A Delsarte–Yudin test of the axes through the tensor product of simplices with 3 and 7 vertices as a ground state of 1/r on ℝP¹¹

N = 21 undirected axes in ℝ¹² act as classical particles. Two at an angle θ have the distance r = sin θ. The energy E sums 1/r over all 210 pairs, and E₀ is its minimum. The candidate is the axes through the tensor products of unit vectors to the vertices of regular simplices of 3 and 7 points.

Bounds are rounded outwards (lower ones down, upper ones up). Unlike other decimals, differences from a bound (also as percentages) use its printed value.

Inner products multiply. Changing a factor contributes −1/2 and −1/6 respectively, in 2 and 6 ways. For axes these inner products are squared.

With t = cos²θ, a pair has f(t) = 1/(1 − t)^(1/2). The zonal polynomials of ℝP¹¹ are P₁ = (12t − 1)/11, P₂ = (224t² − 84t + 3)/143, P₃ = (384t³ − 288t² + 48t − 1)/143, P₄ = (12672t⁴ − 14784t³ + 5040t² − 504t + 7)/2431, P₅ = (512512t⁵ − 823680t⁴ + 443520t³ − 92400t² + 6300t − 63)/46189, … Decimals are calculated from unrounded values, and then rounded.
t | partners n | f | P₁ | P₂ | P₃ | P₄ | P₅
1/144 | 12 | 1.00349 | −1/12 | 11/648 | −37/7776 | 9757/6345216 | −0.00051006
1/36 | 6 | 1.014185 | −2/33 | 68/11583 | 29/34749 | −4987/3544398 | 0.0010766
1/4 | 2 | 1.154701 | 2/11 | −4/143 | −1/143 | 29/4862 | −50/46189
So E/N = ½ Σ n f = 10.2182. The candidate's structure factors S_k = 1 + Σ n P_k are S₁ = 0, S₂ = 1015/858, S₃ = 2219/2376, S₄ = 1.0219, S₅ = 0.99817, so it's a 1-design. Any configuration's S_k are sums of squares, and for h = Σ c_k P_k,
2E/N = 21c₀ − h(1) + Σ n (f − h) + Σ_(k≥1) c_k S_k.
A bound needs h ≤ f and c₁, c₂, … ≥ 0.

Interpolating f at its own 1/144, 1/144, 1/36, 1/36, 1/4, 1/4 gives Newton coefficients 1.00349, 0.5052539, 0.3883863, 0.3323136, 0.3765185, 0.4433228, and h = 1.05106 + 0.663134 P₁ + 0.5459769 P₂ + 0.3858787 P₃ + 0.1817465 P₄ + 0.03995348 P₅. It proves E₀/N ≥ 9.6022, and misses the candidate by (c₂S₂ + c₃S₃ + c₄S₄ + c₅S₅)/2 ≈ 0.616.

With S₁ = 0 the 20 partners have the mean t = 3/80, so Jensen's inequality suggests a tangent there. At t = 3/80, f = 1.019294 and f′ = 0.5295036, so the tangent is h = 1.043563 + 0.4853783 P₁. The slack f − h = (t − 3/80)² f⁽²⁾(ξ)/2 is nonnegative, like every derivative of f. Hence E₀/N ≥ (21c₀ − h(1))/2 ≈ (21 × 1.043563 − 1.52894)/2, and
10.1929 ≤ E₀/N ≤ 10.2182.

These bounds differ by 0.0253, which is 8.6% of the 0.294 saved over random positions. Of the slack, 8.9% comes from t = 1/144, 0.5% from t = 1/36 and 90.6% from t = 1/4. The candidate is not a ground state: numerical descent reaches a verified E/N ≤ 10.1936, which is below the candidate's E/N by 0.0246, or 97% of the gap. So 10.1929 ≤ E₀/N ≤ 10.1936.